Pairing of 18 active electrons in shells of a circular disc: quasi-spin bounds

Above nine frozen levels, the model keeps six levels at ε = 0, 1.8, 2.2, 2.6, 4.5, 4.6 (in model units), with room for Ω = 2, 2, 2, 2, 2, 2 time-reversed pairs. All 18 electrons are paired (seniority 0). With p_j pairs in level j, and S₊ = Σ S_j₊ creating a pair in any state,
H = 3.6 p₂ + 4.4 p₃ + 5.2 p₄ + 9 p₅ + 9.2 p₆ − G S₊S₋, G = 0.4.
Bound the lowest energy E in this sector.

Bounds are rounded outwards (lower ones down, upper ones up), and the terms that go into them to the safe side. Gaps come from the printed numbers, unless stated otherwise.

The levels are quasi-spins 1, 1, 1, 1, 1, 1, with S_j₊S_j₋ = p_j(Ω_j − p_j + 1). The Fermi sea p = (2, 2, 2, 2, 1, 0) gives E ≤ 35.4 − 0.4·(2·1 + 2·1 + 2·1 + 2·1 + 1·2) = 31.4. The total quasi-spin is ≤ 6, so its Casimir gives S₊S₋ ≤ 9·4 = 36 and E ≥ 35.4 − 0.4·36 = 21. The state φ that attains 36 fills each level to 3/4, and has energy (3/4)·62.8 − 14.4 ≤ 32.70.

Schur complement. The state φ draws 9 of 12 places without replacement, so its energy variance is (9·3/11)·[450/12 − (62.8/12)²] ≤ 24.821. Orthogonal to φ the quasi-spin is ≤ 5, so S₊S₋ ≤ 8·3 and H ≥ 35.4 − 0.4·24 = 25.8. The lower root of (32.7 − E)(25.8 − E) = 24.821 gives E ≥ 23.19.

Hole pairs as bosons. The full levels have Σ 2ε_jΩ_j = 62.8, and S₊S₋ = S₋S₊ + 6. Since Ω_j − p_j ≥ S_j₋S_j₊/Ω_j, Cauchy–Schwarz shows that each of the 3 missing pairs takes away at most z, for any z > 9.2 with G Σ Ω_j/(z − 2ε_j) ≤ 1. At z = 11.757 that sum is 0.4·(2/11.757 + 2/8.157 + 2/7.357 + 2/6.557 + 2/2.757 + 2/2.557) < 1, so E ≥ 62.8 − 2.4 − 3·11.757 ≥ 25.12.

Two-level pieces. Write H as a sum of five pieces, each with one step of the spectrum and a share of G, so that E is at least the sum of their minima. With q pairs above level k, a piece is tridiagonal in q, for two quasi-spins that Perron–Frobenius makes maximal.
k | piece | quasi-spins | q | lowest ≥
1 | 3.6 q − 0.004 S₊S₋ | 1, 5 | 7 to 9 | 25.079
2 | 0.8 q − 0.024 S₊S₋ | 2, 4 | 5 to 8 | 3.373
3 | 0.8 q − 0.048 S₊S₋ | 3, 3 | 3 to 6 | 1.298
4 | 3.8 q − 0.308 S₊S₋ | 4, 2 | 1 to 4 | −2.099
5 | 0.2 q − 0.016 S₊S₋ | 5, 1 | 0 to 2 | −0.371
Piece 1 has diagonal (25.08, 28.696, 32.328) and off-diagonal −0.004·(√48, 6). Shifted by −25.079, its pivots are 0.00100, 2.85, 7.2 > 0.
Piece 2 has diagonal (3.424, 4.224, 5.12, 6.112) and off-diagonal −0.024·(√72, √84, √48). Shifted by −3.373, its pivots are 0.0510, 0.0378, 0.468, 2.7 > 0.
Piece 5 has diagonal (−0.288, −0.216, −0.08) and off-diagonal −0.016·(6, √48). Shifted by 0.371, its pivots are 0.0830, 0.0440, 0.011 > 0.
Summing all five, E ≥ 27.28.

Barta. No off-diagonal element of H is positive, so E is at least the least local energy Hψ/ψ of any ψ > 0. With the amplitude Π x_j^p_j on each placement of the 9 pairs, Hψ/ψ = Σ 2ε_j p_j − G[9 + (Σ p_j/x_j)(Σ (Ω_j − p_j) x_j)]. For x = 1, 0.691, 0.623, 0.555, 0.233, 0.216, the five lowest of the 50 fillings p and the highest are
(0, 1, 2, 2, 2, 2): 59.2 − 0.4·(9 + 26.105·2.691) ≥ 27.50
(2, 0, 1, 2, 2, 2): 51.2 − 0.4·(9 + 25.052·2.005) ≥ 27.50
(2, 1, 0, 2, 2, 2): 50.4 − 0.4·(9 + 24.894·1.937) ≥ 27.51
(2, 2, 0, 1, 2, 2): 48.8 − 0.4·(9 + 24.54·1.801) ≥ 27.52
(2, 2, 1, 0, 2, 2): 48 − 0.4·(9 + 24.343·1.733) ≥ 27.52
(1, 2, 2, 2, 2, 0): 44.4 − 0.4·(9 + 19.292·1.432) ≥ 29.74
So E ≥ 27.50.

The projected BCS state (S₁₊ + 0.65 S₂₊ + 0.57 S₃₊ + 0.5 S₄₊ + 0.19 S₅₊ + 0.18 S₆₊)⁹|0⟩/9! has a squared norm of about 0.000371, the t⁹ coefficient of (1 + t)² (1 + 0.4225 t)² (1 + 0.3249 t)² (1 + 0.25 t)² (1 + 0.0361 t)² (1 + 0.0324 t)². It has ⟨p⟩ ≈ 1.93, 1.85, 1.80, 1.75, 0.865, 0.803 and, from unrounded values, Σ 2ε_j⟨p_j⟩ ≤ 38.8454 and ⟨S₊S₋⟩ ≥ 26.779, so E ≤ 38.8454 − 0.4·26.779 ≤ 28.134. Barta's least and greatest local energies Hψ/ψ for a converged ψ > 0 (50 components, 20 ms) give 28.120 ≤ E ≤ 28.121, with ⟨p⟩ ≈ 1.94, 1.85, 1.81, 1.76, 0.856, 0.786. That upper bound is a gain of 3.279 on the sea, of which this projected state misses 0.40%.

The column G = 0.4 gives the gap from each lower bound above to 28.121, as a share of that gain. The other two use their own gains, and retuned, unrounded bounds.
method | G = 0.1 | G = 0.4 | G = 1.6 | time
Casimir | 1043% | 217% | 33% | <1 ms
Schur | 1389% | 150% | 3.9% | <1 ms
bosons | 24% | 92% | 22% | 0.1 s
two-level pieces | 58% | 26% | 2.0% | 90 ms
Barta | 40% | 19% | 0.81% | 30 ms